An electron and a repulsive charge in a hard sphere with an electric field

In atomic units and without spin, H = ½p² + 1/r + 20z in the continuum ball r < 1, with ψ = 0 at its wall. Enclose E, the lowest level with L_z = 1. Levels are counted within that sector.

Bounds are rounded outwards (lower ones and floors down, upper ones up). Gaps come from the printed numbers.

Split off U = 20z, which is at least −20 in the ball. The rest separates, and local energies bound its first levels:
level | orbital | at least | with U = −20
1 | 2p | 11.92 | −8.08
2 | 3d | 18.23 | −1.77
3 | 4f | 25.92 | 5.92
4 | 3p | 32.17 | 12.17
5 | 5g | 34.91 | 14.91
6 | 4d | 43.38 | 23.38

Try f = r(1 − r)Y(1, 1), where Y(ℓ, m) are normalized spherical harmonics with Condon–Shortley signs.
  zY(1, 1) = r[(√5/5)Y(2, 1)], and ⟨r⟩ = 5/8.
With ⟨½p²⟩ = 21/2 and ⟨1/r⟩ = 7/4, E ≤ 10.5 + 1.75 ≤ 12.25, and the variance is 61.77. Temple's bound E ≥ ⟨H⟩ − variance/(ρ − ⟨H⟩) needs a floor ρ under level 2 but above ⟨H⟩, and −1.77 is too low.

To raise it, replace U by sU − 20(1 − s), so that every level rises with s. A floor ρ for one level then stays valid at larger s. There, each negative root of (H − ρ)v = μ(H − ρ)²v in a basis gives a floor ρ + 1/μ for one of the levels below (Lehmann). With 105 polynomials, and each s chosen beforehand from their Ritz values:
s | floor used | new floors, from level 1 | seconds, given the matrices
0.4 | 23.38 for level 6 | −0.83, 6.09, 13.89, 19.90, 22.91 | 0.005
0.5 | 22.91 for level 5 | 0.78, 7.99, 15.87, 21.75 | 0.004
0.75 | 21.75 for level 4 | 4.49, 12.60, 20.76 | 0.005
1 | 20.76 for level 3 | 7.87, 16.96 | 0.006
With ρ = 16.96 as the floor for level 2, the single function f gives about 12.250 − 61.77/4.71, so E ≥ −1. Four orthogonal functions, each normalized, do better:
function | row of H | row of H² | coefficient
r(1 − r)Y(1, 1) | 12.25, 5.77, 0, 0 | 211.83, 190.53, 58.50, 39.39 | 10
r²(1 − r)Y(2, 1) | 5.77, 19.50, 6.15, 6.82 | 190.53, 593.67, 829.30, 347.09 | −6
r²(1 − r)(r − 7/10)Y(2, 1) | 0, 6.15, 50.02, 2.47 | 58.50, 829.30, 4223.63, 309.22 | 1
r³(1 − r)Y(3, 1) | 0, 6.82, 2.47, 28.88 | 39.39, 347.09, 309.22, 1311.80 | 1
That mixture has ⟨H⟩ ≈ 1162.8/138 ≈ 8.43, ⟨H²⟩ ≈ 13686.51/138 ≈ 99.18 and variance 28.1, so 5.1 ≤ E ≤ 8.5.

Lehmann's lower bound is Temple's for the best mixture. Here it and Ritz's upper bound use polynomials in r, x, y and z that vanish at the wall, and Δ ≈ 9.09 is the distance to level 2.
degree | functions | Lehmann from 16.96 | Ritz | gap/Δ | seconds, given the matrices
2 | 1 | −1 | 13 | 1.5 | 0.006
3 | 3 | 5.8 | 9.1 | 0.36 | 0.003
4 | 6 | 7.72 | 8.13 | 0.045 | 0.006
5 | 10 | 7.851 | 7.902 | 0.0056 | 0.003
6 | 15 | 7.8695 | 7.8758 | 6.9e-4 | 0.005
8 | 28 | 7.873430 | 7.873513 | 9.1e-6 | 0.006
10 | 45 | 7.87350630 | 7.87350674 | 4.8e-8 | 0.006
The first floor, −1.77, is below E itself.

The best function has ⟨z⟩ ≈ −0.352 (f has 0), and its largest weights are 0.6165 on Y(1, 1), 0.3273 on Y(2, 1), 0.0522 on Y(3, 1), 0.0038 on Y(4, 1) and 1.5e-4 on Y(5, 1) (uncertified).

Scaling the applied field:
factor | steps in s | level 2's floor before | after | lower | upper
0.1 | 1 | 16.23 | 18.22 | 11.8781 | 11.8782
0.3 | 1 | 12.23 | 18.15 | 11.4992 | 11.4993
0.7 | 2 | 4.23 | 17.06 | 9.7822 | 9.7823
1 | 4 | −1.77 | 16.96 | 7.8735 | 7.8736
1.3 | 5 | −7.77 | 15.87 | 5.5935 | 5.5936